Extinction rate of a population with double branching and pair reproduction

Each site of an infinite chain is empty (0) or holds a particle (1). Strings of adjacent sites change as follows:
1 → 0 at rate 1
010 → 111 at rate 0.75
110 → 111 and 011 → 111 at rate 0.25 each
Bound the gap α above the empty state: the supremum of the rates at which the mean particle number decays exponentially from every finite start.

Bounds are rounded outwards (lower ones down, upper ones up). The percentage width comes from the printed bounds.

Let [w] count the occurrences of a pattern w, with * for any site, and let a prime denote the expected rate of change. Empty sites can be eliminated, as in [10] = [1] − [11]. Then
[1]′ = 0.5[1] − 2.5[11] + [111]
[11]′ = 1.5[1] − 4.5[11] + 1.5[1*1] − 0.5[111] − 0.5[1*11] − 0.5[11*1] + [1111]
[1*1]′ = 0.75[1] − [11] − 2[1*1] + 0.25[111] + 1.5[1**1] − 0.75[1*11] − 0.75[11*1] − 0.5[1**11] + 0.5[1*111] − 0.5[11**1] + 0.5[111*1]
[111]′ = 0.75[1] − [11] + 1.5[1*1] − 4.25[111] + 0.25[1*11] + 0.25[11*1] − 0.5[1111] − [11*11] + [11111]

Lower bounds. These equations need not close. It is enough to find a combination F, at least a multiple of the particle number, with F′ ≤ −γF in every finite configuration; then α ≥ γ.
- F = [1] has F′ = 0.5[1] − 2.5[11] + [111]. On the configurations 1, 11, 101, 111, 1001, 1011, 1101, 1111, −F′/F is −0.50, 0.75, −0.50, 0.83, −0.50, 0.33, 0.33, 0.88. In general −F′ + 0.5F = 1.5[11] + [011] ≥ 0, which does not show decay.
- F = 20[1] − 9[11] = 11[1] + 9[01] has F′ = −3.5[1] − 9.5[11] − 13.5[1*1] + 24.5[111] + 4.5[1*11] + 4.5[11*1] − 9[1111]. On the configurations 1, 11, 101, 111, 1001, 1011, 1101, 1111, −F′/F is 0.18, 0.53, 0.51, 0.44, 0.18, 0.57, 0.57, 0.39. In general −F′ − 0.17F = 0.1[1] + 0.03[11] + 6.5[011] + 9[101] + 4.5[0011] + 4.5[0101] ≥ 0, so α ≥ 0.17.
- F = 100[1] − 63[11] − 9[1*1] + 21[111] = 49[1] + 30[01] + 9[001] + 12[010] has F′ = −35.5[1] + 21.5[11] − 45[1*1] + 40[111] − 13.5[1**1] + 43.5[1*11] + 43.5[11*1] − 73.5[1111] + 4.5[1**11] − 4.5[1*111] + 4.5[11**1] − 21[11*11] − 4.5[111*1] + 21[11111]. On the configurations 1, 11, 101, 111, 1001, 1011, 1101, 1111, −F′/F is 0.36, 0.36, 0.61, 0.37, 0.42, 0.44, 0.44, 0.37. In general −F′ − 0.35F = 0.5[1] + 0.55[11] + 0.15[101] + 0.8[111] + 18[0101] + 4.5[1001] + 18[1010] + 4.5[01001] + 12[01010] + 4.5[10010] ≥ 0, so α ≥ 0.35.

Upper bounds. Ending the process once its particles span more than 3 sites only speeds the decay. The shapes 1, 11, 101, 111 then have the generator G = [[−1.75,0,0,0.75], [2,−2.5,0,0.5], [2,0,−3.5,0], [0,2,1,−3.5]]. The vector f = (25, 38, 18, 34) has −Gf = (18.25, 28, 13, 25) ≤ 0.737f, so α ≤ 0.737. Widths 2, 4, 6, 9, 12 with f optimized give 1.75, 0.525, 0.425, 0.3994, 0.39612 (the last in 4 s).

An F with F′ ≥ −γF likewise gives α ≤ γ. Linear programs over the patterns up to each length, verified in integers, give:
length | α ≥ | α ≤ | seconds
1 | fails (≈ −0.50) | 1.00 | 0.2
2 | 0.177 | 0.689 | 0.2
3 | 0.361 | 0.506 | 0.2
4 | 0.3890 | 0.442 | 0.2
5 | 0.3946 | 0.416 | 0.3
6 | 0.39550 | 0.4047 | 0.7
8 | 0.39563 | 0.3978 | 10

So 0.39563 ≤ α ≤ 0.39612, a width of 0.12% of the upper bound. Of the lengths tried, 2 is the first to prove exponential extinction.